Sums of squares for the gap of a 5-state chain with a matrix-product ground state

On an infinite chain with the states |0⟩, |1⟩, |2⟩, |3⟩, |4⟩, Ω has amplitudes ⋯A(s₁)A(s₂)⋯, where
A(0) = [[0,2,0], [0,0,−1], [−2,0,0]]
A(1) = [[0,1,0], [0,0,0], [2,0,0]]
A(2) = [[0,0,2], [−1,0,0], [0,1,0]]
A(3) = [[1,0,0], [0,2,0], [0,0,0]]
A(4) = [[2,0,0], [0,−2,0], [0,0,−3]]
In H = Σhᵢ, each h = 2P₁ + P₂ + 3P₃ acts on 2 adjacent sites. The P's project on the spans of these vectors:
P₁: |00⟩ + 2|11⟩ + |32⟩; |00⟩ − |01⟩ − |11⟩ + 2|23⟩ + |32⟩; |01⟩ + 2|10⟩ + |11⟩ + |24⟩ + 2|42⟩; 2|10⟩ − 2|11⟩ − 2|23⟩ + |32⟩; |00⟩ + 2|01⟩ − |11⟩ − 2|24⟩ − |32⟩ − 2|42⟩
P₂: |34⟩ − |43⟩; |02⟩ − |12⟩ + |20⟩ + |21⟩ − |33⟩ − |34⟩ + |44⟩; 2|02⟩ + 2|12⟩ + 2|21⟩ − |34⟩; 4|02⟩ + |12⟩ − 3|20⟩ − 2|21⟩ − |33⟩ + |43⟩ + |44⟩; 3|02⟩ − |12⟩ + 2|20⟩ − 3|21⟩ + 5|33⟩ + 3|34⟩ + 3|43⟩ + 2|44⟩
P₃: |03⟩ − |13⟩ + |14⟩; |13⟩ + |14⟩ − 2|31⟩ + |41⟩; |03⟩ + 2|13⟩ + |14⟩ − |30⟩ − |40⟩; |14⟩ − 2|22⟩ + 2|30⟩ + |41⟩; |03⟩ + 2|04⟩ + |13⟩ + |14⟩ + 2|22⟩ + |30⟩ − |41⟩; 2|03⟩ − |14⟩ − 2|22⟩ + |30⟩ − |40⟩ − 2|41⟩
Bound the bulk gap Δ.

All bounds are rounded outwards (lower ones down, upper ones up). The percentage width comes from the printed bounds.

The entries of A(s₁)A(s₂) give the 2-site states that occur in Ω:
(1,1): −2|02⟩ − |12⟩ − 4|20⟩ + 4|21⟩ + |33⟩ + 2|34⟩ + 2|43⟩ + 4|44⟩
(1,2): 4|03⟩ − 4|04⟩ + 2|13⟩ − 2|14⟩ + 2|22⟩ + 2|30⟩ + |31⟩ + 4|40⟩ + 2|41⟩
(1,3): −2|00⟩ − |10⟩ − 6|24⟩ + 2|32⟩ + 4|42⟩
(2,1): 2|00⟩ − 2|01⟩ − |23⟩ − 2|24⟩ − 2|32⟩ + 2|42⟩
(2,2): −|02⟩ − 2|20⟩ − |21⟩ + 4|33⟩ − 4|34⟩ − 4|43⟩ + 4|44⟩
(2,3): 3|04⟩ − 2|22⟩ − 2|30⟩ + 2|40⟩
(3,1): −2|03⟩ − 4|04⟩ + 2|13⟩ + 4|14⟩ − |22⟩ + 6|40⟩ − 6|41⟩
(3,2): −4|00⟩ − 2|01⟩ + 4|10⟩ + 2|11⟩ + 2|23⟩ − 2|24⟩ − 3|42⟩
(3,3): −4|02⟩ + 4|12⟩ − |20⟩ + 9|44⟩
They span 9 of 25 dimensions. Products of length 2 span all 3×3 matrices and 3 sites have exactly 9 zero-energy states. So on any longer stretch those differ only by their end indices, and Ω is the infinite chain's only one.

The transfer map E(X) = ΣA(s)XA(s)ᵀ is [[5,5,4], [1,8,1], [8,1,9]] on X₁₁,X₂₂,X₃₃ and [[−2,−2,−2], [−1,6,2], [−2,2,−6]] on X₁₂,X₂₃,X₃₁ (likewise transposed). From (x − 1)(x − 7)(x − 14)(x³ + 2x² − 46x − 80)² = 0 its top eigenvalue is λ = 14, with left eigenvector L = diag(1, 1, 1) and right R = diag(29, 13, 49). The next in modulus is 7, so the correlation length is 1.44.

One site has density matrix [[217,−90,0,0,0], [−90,129,0,0,0], [0,0,238,0,0], [0,0,0,81,6], [0,0,0,6,609]]/1274. A single mode Σₓe^(ikx)(Oₓ − ⟨O⟩)Ω is orthogonal to Ω, so Δ is at most its energy f/S, where f and S are the Fourier sums over all x of ⟨O₀†HOₓ⟩ and of the connected Cₓ = ⟨O₀†Oₓ⟩. Cₓ and S come from unrounded values. The 9 best distinct bounds from the |s⟩⟨t|, with k the best multiple of π/2 or π/3 for each O:
O | ⟨O⟩ | C₀, C₁, C₂ | f | k | S | Δ ≤
|0⟩⟨1| | −45/637 | 0.0963, −0.0108, −0.000361 | 0.178 − 0.00267 cos k | π | 0.117 | 1.55
|0⟩⟨2| | 0 | 17/91, 227/8918, 0.00838 | 0.3720 − 0.03299 cos k | 0 | 0.2715 | 1.25
|0⟩⟨4| | 0 | 87/182, −305/8918, 0.0326 | 0.847 + 0.0207 cos k | π | 0.658 | 1.26
|2⟩⟨4| | 0 | 87/182, −607/8918, 0.0436 | 0.996 + 0.00436 cos k | π | 0.775 | 1.28
|4⟩⟨0| | 0 | 31/182, −305/8918, 0.0326 | 0.2252 + 0.01082 cos k | π | 0.3508 | 0.612
|4⟩⟨1| | 0 | 129/1274, −187/4459, 0.0140 | 0.1276 − 0.02835 cos k | π | 0.2413 | 0.647
|4⟩⟨2| | 0 | 17/91, −607/8918, 0.0436 | 0.2713 − 0.01233 cos k | π | 0.4836 | 0.587
|4⟩⟨3| | 3/637 | 0.0636, 0.0181, 0.00595 | 0.09793 + 0.006175 cos k | 0 | 0.1227 | 0.849
|4⟩⟨4| | 87/182 | 0.250, 75/2366, 0.00717 | 0.528 − 0.0938 cos k | 0 | 0.339 | 1.29
Optimizing a plane wave of one tensor B that replaces the A's on 1, 2, 3 sites (36, 180, 900 parameters, 7 s) gives Δ ≤ 0.264, 0.220, 0.211 at k = 0.

Lower bounds. Let εₘ be the least nonzero level of m consecutive terms with open ends. Terms more than 1 apart commute, so their products are ≥ 0, and ‖h‖ ≤ 3. Squaring the block and adding its translates, as Knabe did, then gives Δ ≥ (mεₘ − 3)/(m − 1), which no length below makes positive. More flexibly, a semidefinite program makes Σᵢⱼhᵢhⱼ/(m − |i − j|) − γΣhᵢ/m + Y⊗1 − 1⊗Y ≥ 0 on the block, where Y acts on the excited states of m − 1 terms, within each class of strings that they connect. Over all translates Y cancels and only distant products are missing, so H² ≥ γH and Δ ≥ γ.
m | largest matrix | εₘ ≥ | unknowns in Y | γ | seconds
2 | 42 | 0.1787 | 51 | fails (≈ −0.86) | 0.07
3 | 209 | 0.2102 | 2301 | 0.0572 | 7

What mattered at m = 3. Each version of that inequality is limited by a worst block state (uncertified), whose products at distance 0, 1, … add up to about the best γ, in units of its energy. With Y = 0 it has 27, 52, 21% of its energy on successive terms, whereas Y forces equal shares.
version | % of its energy in the leading parts of h | products by distance | γ
Y = 0 | P₃: 39, P₂: 35, P₁: 26 | 2.034, −2.686, 0.118 | none
no products beyond distance 1 | P₃: 37, P₂: 33, P₁: 30 | 2.033, −2.347 | none
full | P₂: 37, P₃: 35, P₁: 28 | 1.9788, −2.0520, 0.1305 | 0.0572
The best trial state puts 32, 28, 40% of its energy in P₁, P₂, P₃.

So 0.0572 ≤ Δ ≤ 0.211, a width of 73% of the upper bound. A ring of 6 sites has gap 0.183 (uncertified).